Effective mass along ∇y from the ground state's density, in a rectangular lattice with plane group p2mm

In the infinite continuum, H = −∇² + (∇²√ρ)/√ρ has ground state √ρ, where

ρ = 1 + 0.2 C₁ − 0.4 C₂
C₁ = cos y
C₂ = cos x cos y

The coordinates are the phases of the reciprocal basis vectors, in which ∇² = ∂x² + 1.5∂y². For small k along ∇y the lowest band is φ|k|². Bound φ = m/m*, which is also a mean-field condensate's superfluid fraction at this density.

Bounds are rounded outwards (lower ones down, upper ones up). Percentages come from the printed numbers.

For periodic u, the state √ρ exp(iκ(y + u)) has energy κ²J, where J = ⟨ρ|∇(y + u)|²⟩ is a mean over the cell. The best u is exact to order κ², so φ = min J/1.5. Term by term, 0.4 ≤ ρ ≤ 1.6, so φ ≥ 0.4. By Cauchy–Schwarz, any conserved current also gives a lower bound. A uniform one gives φ ≥ 1/⟨1/ρ⟩ ≥ 0.92, and straight streamlines (Leggett) the mean of each line's harmonic mean, φ ≥ 0.93. At fixed y, ρ averages to 1 + 0.2 cos y, so the best u(y) gives the harmonic mean of that, φ ≤ 0.980.

Any u has a residual r = ∇·ρ∇(y + u), and correcting it would lower J by exactly ⟨r (−∇·ρ∇)⁻¹ r⟩. Replacing ρ there by its extremes puts the minimum between J − R/0.4 and J − R/1.6, where R = ⟨r (−∇²)⁻¹ r⟩. These five waves are needed, with −∇²f = tf:

wave | t | mean square
f₁ = sin y | 1.5 | 1/2
f₂ = cos x sin y | 2.5 | 1/4
f₃ = sin 2y | 6 | 1/2
f₄ = cos x sin 2y | 7 | 1/4
f₅ = cos 2x sin 2y | 10 | 1/4

∇y·∇C₁ = −1.5 f₁ and ∇y·∇C₂ = −1.5 f₂. So u = 0 has r = −0.3 f₁ + 0.6 f₂ and R = 0.3²×(1/2)/1.5 + 0.6²×(1/4)/2.5 ≈ 0.06600, giving 0.890 ≤ φ ≤ 0.973, which gains nothing from below. Next vary u in f₁ and f₂.

−∇·(C₁∇f₁) = (3/2) f₃
−∇·(C₂∇f₁) = (3/2) f₄
−∇·(C₁∇f₂) = 2 f₄
−∇·(C₂∇f₂) = (3/4) f₃ + (5/4) f₅

With coefficients c₁ and c₂, J = 1.5 + 0.3 c₁ − 0.3 c₂ + 0.75 c₁² + 0.625 c₂². Near its minimum, u = −0.2 f₁ + 0.24 f₂ has J ≈ 1.43400 and
r = 0.132 f₃ − 0.216 f₄ + 0.12 f₅.
Then R ≈ 0.00348 (48% from f₄, 42% from f₃ and the rest from f₅), so 0.9502 ≤ φ ≤ 0.9546. The best u has the symmetry of ∇y·∇ρ, and all such waves up to a cutoff give:

symmetrized waves in u | J/1.5 ≤ | φ ≥ | φ ≤ | width/(1 − φ) | time
2 with t ≤ 2.5 | 0.9561 | 0.9502 | 0.9546 | 9.4% | 0.8 ms
5 with t ≤ 7 | 0.95381 | 0.95278 | 0.95356 | 1.7% | 2 ms
12 with t ≤ 17.5 | 0.953334 | 0.953284 | 0.953321 | 0.079% | 0.6 ms
27 with t ≤ 41.5 | 0.95330898 | 0.95330830 | 0.95330881 | 0.0011% | 0.9 ms

So 1.04897803 ≤ m*/m ≤ 1.04897860. Second order in ρ − 1 gives 1 − 0.06600/1.5, which is provably too high, by about 5.8% of 1 − φ. Along ∇x, φ lies in [0.9833, 0.9834], so that direction is lighter.

Changing the modulation gives:

ρ | second order | certified φ
1 + 0.1 C₁ − 0.2 C₂ | 0.9890 | [0.9888, 0.9889]
1 − 0.4 C₂ | 0.9760 | [0.9754, 0.9755]
1 + 0.2 C₁ | 0.9800 | [0.9797, 0.9798]